A bulk exciton with Rashba coupling in both bands

In effective atomic units, H = ½p² + 0.75(σ_xp_y − σ_yp_x) − 0.2(τ_xp_y − τ_yp_x) − 1/r describes the relative motion at zero total momentum, with Pauli matrices σ and τ for the two carriers and no exchange. Enclose E, the lowest level with J_z = L_z + (σ_z + τ_z)/2 = 0, odd parity under x → −x combined with σ_xτ_x and even parity in z, in the 3D continuum.

Bounds are rounded outwards (lower ones down, upper ones up). Gaps and percentages come from the printed numbers.

The mirror parity makes the two helicities opposite, so the couplings subtract. Without the attraction, H₀ has in this sector the lowest band ½p² − √((0.95p_y)² + (0.95p_x)²). Its minimum is at |p| = 0.95, where the energy is E₀ = −0.95²/2 = −0.45125. Below, a label (m, spin) stands for its normalized projection on the mirror sector, so that m = 0 with ↑↓ has the spinor (|↑↓⟩ − |↓↑⟩)/√2.

Absorbing the coupling into a matrix gauge field costs at most (0.9025 + 0.9025)/2, so the diamagnetic inequality gives E ≥ −0.5 − 0.9025 = −1.4025. Giving 0.255p² to the attraction puts its lowest level in this sector, n = 1, at −0.5/0.51. Then the band of H₀ − 0.255p² starts at −0.95²/0.98 = −361/392. Together, E ≥ −1.9014. From above, the trial function e^(−λr) with nℓ, m, spin = 1s, 0, ↑↓ has ⟨H⟩ = 0.5λ² − λ, and λ = 1 gives E ≤ −0.5.

To prove E ≥ ε, show that H − ε has no negative eigenvalue. For a share t of the kinetic energy, write H − ε = [t(p² + λ²)/2 − 1/r] + W. The bracket is diagonal in the Sturmians, which are Coulomb functions with the common exponent λ and ⟨1/r⟩ = 1. Its entries are tλn − 1, with n = radial nodes + ℓ + 1, so only the first few are negative. If W ≥ 0, then W ≥ WP(PWP)⁻¹PW for any projector P (Aronszajn), and with P on a few Sturmians that leaves a finite matrix. For one function φ, with w = ⟨s, Wφ⟩ on each Sturmian s, the determinant changes sign, so that one negative eigenvalue is lifted, if ⟨φ, Wφ⟩ + Σw²/(tλn − 1) < 0. Sturmians left out of a table have w = 0.

Take t = 0.4, λ = 1.8 and ε = −1.41. Then the band of H₀ − 0.2p² starts at −0.95²/1.2 = −361/480. That is at least ε + tλ²/2 = −0.762, so W ≥ 0. For the single Sturmian φ with nℓ, m, spin = 1s, 0, ↑↓,
  Wφ = [1.08/r − 0.21 + 0.75(σ_xp_y − σ_yp_x) − 0.2(τ_xp_y − τ_yp_x)]φ.
The table has each operator's element between s and φ at λ = 1. By scaling, w is their sum with the weights −0.21/1.8 ≈ −0.11667, 0.75 and −0.2, plus 1.08 for s = φ.
s (nℓ, m, spin) | overlap | σ_xp_y − σ_yp_x | τ_xp_y − τ_yp_x | w | tλn − 1 | w²/(tλn − 1)
1s, 0, ↑↓ | 1 | 0 | 0 | 0.9633 | −0.28 | −3.314
2s, 0, ↑↓ | −√2/2 | 0 | 0 | 0.08250 | 0.44 | 0.01547
2p, 1, ↓↓ | 0 | −1 | 1 | −0.9500 | 0.44 | 2.051
The last column and ⟨φ, Wφ⟩ = 0.9633 add up to −0.28 < 0. That lifts the bracket's only negative entry, so E ≥ −1.41.

A mixture φ = Σ c·s does better, at t = 0.38, λ = 1.5 and ε = −1.182. Then the band of H₀ − 0.19p² starts at −0.95²/1.24 = −361/496. That covers ε + tλ²/2 = −0.7545. With ⟨X⟩ for ⟨s, Xφ⟩ at λ = 1.5,
  w = ⟨s, Wφ⟩ = 0.93·n·c + 0.057⟨1⟩ + 0.75⟨σ_xp_y − σ_yp_x⟩ − 0.2⟨τ_xp_y − τ_yp_x⟩.
s (nℓ, m, spin) | c | ⟨1⟩ | ⟨σ_xp_y − σ_yp_x⟩ | ⟨τ_xp_y − τ_yp_x⟩ | w | tλn − 1 | w²/(tλn − 1)
1s, 0, ↑↓ | 20 | 13.333 | −10.000 | 10.000 | 9.8600 | −0.43 | −226.09
2s, 0, ↑↓ | 0 | −8.6116 | 0 | 0 | −0.49086 | 0.14 | 1.72
2p, 1, ↓↓ | 10 | 13.3333 | −22.2103 | 22.2103 | −1.7398 | 0.14 | 21.621
3s, 0, ↑↓ | −1 | −2.0000 | 5.7735 | −5.7735 | 2.5808 | 0.71 | 9.3810
3p, 1, ↓↓ | 0 | −6.6667 | 0 | 0 | −0.38000 | 0.71 | 0.203
3d, 0, ↑↓ | 2 | 4.0000 | −8.1650 | 8.1650 | −1.9488 | 0.71 | 5.3490
4s, 0, ↑↓ | 0 | 1.1547 | 0 | 0 | 0.065818 | 1.28 | 0.00338
4p, 1, ↓↓ | 0 | 0 | 2.3421 | −2.3421 | 2.2250 | 1.28 | 3.8677
4d, 0, ↑↓ | 0 | −1.6330 | 0 | 0 | −0.093081 | 1.28 | 0.00677
4f, 1, ↓↓ | 0 | 0 | −3.7947 | 3.7947 | −3.6050 | 1.28 | 10.153
Here Σ cw = 173.3 and the last column sums to −173.8. Their total is negative, so E ≥ −1.182.

Now P takes all Sturmians with n ≤ N. The upper bound is Rayleigh–Ritz's in the same shells, with its own λ, and both are checked in interval arithmetic.
N | functions | λ | t | lower | upper | gap/binding | seconds, given λ
1 | 1 | 1.7 | 0.42 | −1.39 | −0.50 | 1.3 | 0.008
2 | 3 | 1.6 | 0.38 | −1.218 | −1.075 | 0.20 | 0.007
3 | 6 | 1.5 | 0.387 | −1.173 | −1.141 | 0.045 | 0.009
5 | 15 | 1.5 | 0.38 | −1.16201 | −1.16105 | 0.0014 | 0.008
7 | 28 | 1.5 | 0.38 | −1.1616923 | −1.161668 | 3.4e-5 | 0.009
10 | 55 | 1.5 | 0.38 | −1.161684690 | −1.161684617 | 1.0e-7 | 0.01
The binding energy obeys 0.710434617 ≤ E₀ − E ≤ 0.710434690, and relative gaps use its lower end. The earlier lower bounds fall short of the best upper one by 34% (diamagnetic inequality), 104% (shared kinetic energy), 35% (one-function projection) and 2.9% (mixture).

Perturbation theory from −1/2 adds −0.9025 (ℓ = 1) at second order. Its total, −1.403, is below the best lower bound by 34% of the binding energy.

Keeping only the lowest angular momenta, at N = 7 and the same λ, with t searched afresh:
max ℓ | its weight in ψ at N = 10 (uncertified) | lower | upper
0 | 0.5930 | −1.39 | −0.49
1 | 0.3545 | −1.210 | −1.102
2 | 0.0419 | −1.1701 | −1.149
3 | 0.0092 | −1.1631 | −1.1599
4 | 0.0012 | −1.16189 | −1.16136

The best Ritz function's moments (uncertified), with the first trial's in brackets, are ⟨1/r⟩ ≈ 1.18 (1.00), ⟨r⟩ ≈ 1.24 (1.50), ⟨σ_xp_y − σ_yp_x⟩ ≈ −1.21 (0), ⟨τ_xp_y − τ_yp_x⟩ ≈ 1.21 (0) and ⟨σ·τ⟩ ≈ −1.54 (−3.00).

Other levels, bounded the same way:
sector | level | lower | upper | level − E ≥ | ≤
J_z = 0, even mirror parity, even in z | 1 | −0.75389 | −0.75388 | 0.40779 | 0.40781
J_z = 1, even in z | 1 | −1.04211 | −1.04209 | 0.11957 | 0.11960
J_z = 2, even in z | 1 | −0.74411 | −0.74408 | 0.41757 | 0.41761

Varying a factor on the coupling:
factor | E₀ | binding at least | at most
0.3 | −0.04061 | 0.53536 | 0.53537
0.7 | −0.2211 | 0.63413 | 0.63414
1 | −0.45125 | 0.71043 | 0.71044
1.4 | −0.8845 | 0.80281 | 0.80282